A donor off centre in a square quantum well in a magnetic field

An electron between hard walls at z = 0 and 0.75 has H = ½(p + A)² − 1/r, with r measured from z = 0.09375 on the axis, and A = 2.5(−y, x), in effective atomic units. In the continuum, enclose E, the lowest level with L_z = 0, measured from (8/9)π² + 2.5.

Bounds are rounded outwards (lower ones down, upper ones up), with the costs Δ rounded down, and θ and the lowest K up. Percentages come from the printed bounds, and the one after “at most” is rounded up.

With ρ the distance in the plane, 1/r ≤ 1/ρ, and dropping the diamagnetic term gives the two-dimensional level n = 1/2, E ≥ −2 − 2.5, the last term being B(L_z − 1)/2.

Subband n is sin(nπz/0.75). The next six subbands, 2, 3, 4, 5, 6 and 7, cost 3, 8, 15, 24, 35 and 48 times (8/9)π² more than the lowest, or at least Δ = 26.3, 70.1, 131, 210, 307 and 421. Hydrogen's ground state and the diamagnetic inequality give ⟨1/r⟩ ≤ √(2⟨K⟩) for the whole kinetic energy K. The ratio of that bound to K's excess over the threshold falls as K grows. So in the higher subbands it is greatest at their lowest K, about 37.6, where it's √75.2/26.3 ≤ θ = 0.33. So 0.67Δ is left after the attraction. Let V(ρ) be the elements of 1/r from the lowest subband, with V₁ the diagonal one. Keeping that subband alone, the planar well of depth V₁ bounds E from above. Completing a square with each higher subband's remaining cost gives the deeper well W = V₁ + ΣV²/(0.67Δ), which bounds it from below. The table shows three of the V. Its W sums five, unrounded, and charges the rest of the variance to the sixth Δ.
ρ | 1/ρ | V₁ | V to 2 | V to 3 | V to 4 | variance of 1/r | W | 0.74/ρ − 0.25 + 3.125ρ²
0.03 | 33.3 | 5.22 | 3.6 | 2.6 | 1.8 | 26 | 6.16 | 24.4
0.05 | 20.0 | 4.75 | 2.9 | 1.7 | 1.0 | 13 | 5.29 | 14.6
0.07 | 14.3 | 4.40 | 2.4 | 1.2 | 0.60 | 7.5 | 4.75 | 10.3
0.1 | 10.0 | 3.99 | 1.8 | 0.72 | 0.28 | 4.0 | 4.19 | 7.18
0.2 | 5.00 | 3.06 | 0.89 | 0.15 | 0.018 | 0.81 | 3.11 | 3.58
0.4 | 2.50 | 2.04 | 0.29 | −0.017 | −0.0010 | 0.082 | 2.04 | 2.10
0.5 | 2.00 | 1.73 | 0.18 | −0.021 | 0.0013 | 0.033 | 1.73 | 2.01
0.8 | 1.25 | 1.17 | 0.058 | −0.012 | 0.0021 | 0.0035 | 1.17 | 2.68
1 | 1.00 | 0.956 | 0.032 | −0.0073 | 0.0016 | 0.0011 | 0.956 | 3.62
The last column is proved to exceed W, so E ≥ −2.5 + 0.25 − 0.74²/(2·0.5²) ≥ −3.35. The mean squared separation along z is 0.5625·(43/192 − 0.5/π²) ≈ 0.09748, so far out V₁ ≈ 1/ρ − 0.0487/ρ³.

Fine staircases put V₁'s level between −1.9616 and −1.9541, so E ≤ −1.9541. All the V² add up to the variance of 1/r in the lowest subband, so W's sum can stop after a few terms, with the remainder charged to the next Δ:
terms | next Δ | lower | gap/binding | seconds
0 | 26.3 | −2.0058 | 2.6% | 0.5
1 | 70.1 | −1.9966 | 2.2% | 0.6
2 | 131 | −1.9952 | 2.1% | 0.5
3 | 210 | −1.9948 | 2.1% | 0.5
5 | 421 | −1.9946 | 2.1% | 0.6
So one subband misses at most 2.1% of the binding energy, which is taken at the upper bound. The staircases' own error is 19% of the last gap.

The one-subband state has ⟨ρ⟩ ≈ 0.490 and ⟨V₁⟩ ≈ 2.05, and ⟨V²⟩/Δ is 0.51/26.3 ≈ 0.019 for 2, 0.11/70.1 ≈ 0.0016 for 3, 0.047/131 ≈ 3.6e-4 for 4, 0.017/210 ≈ 8.1e-5 for 5 and 0.0046/307 ≈ 1.5e-5 for 6 (uncertified).

Scaling the whole geometry, with each E measured from its own subband:
width | θ | lower | upper | gap/binding
0.225 | 0.097 | −2.79652 | −2.78923 | 0.26%
0.45 | 0.2 | −2.3544 | −2.3365 | 0.77%
0.6 | 0.27 | −2.1525 | −2.1246 | 1.3%
0.75 | 0.33 | −1.9946 | −1.9541 | 2.1%
0.9 | 0.41 | −1.8709 | −1.8124 | 3.2%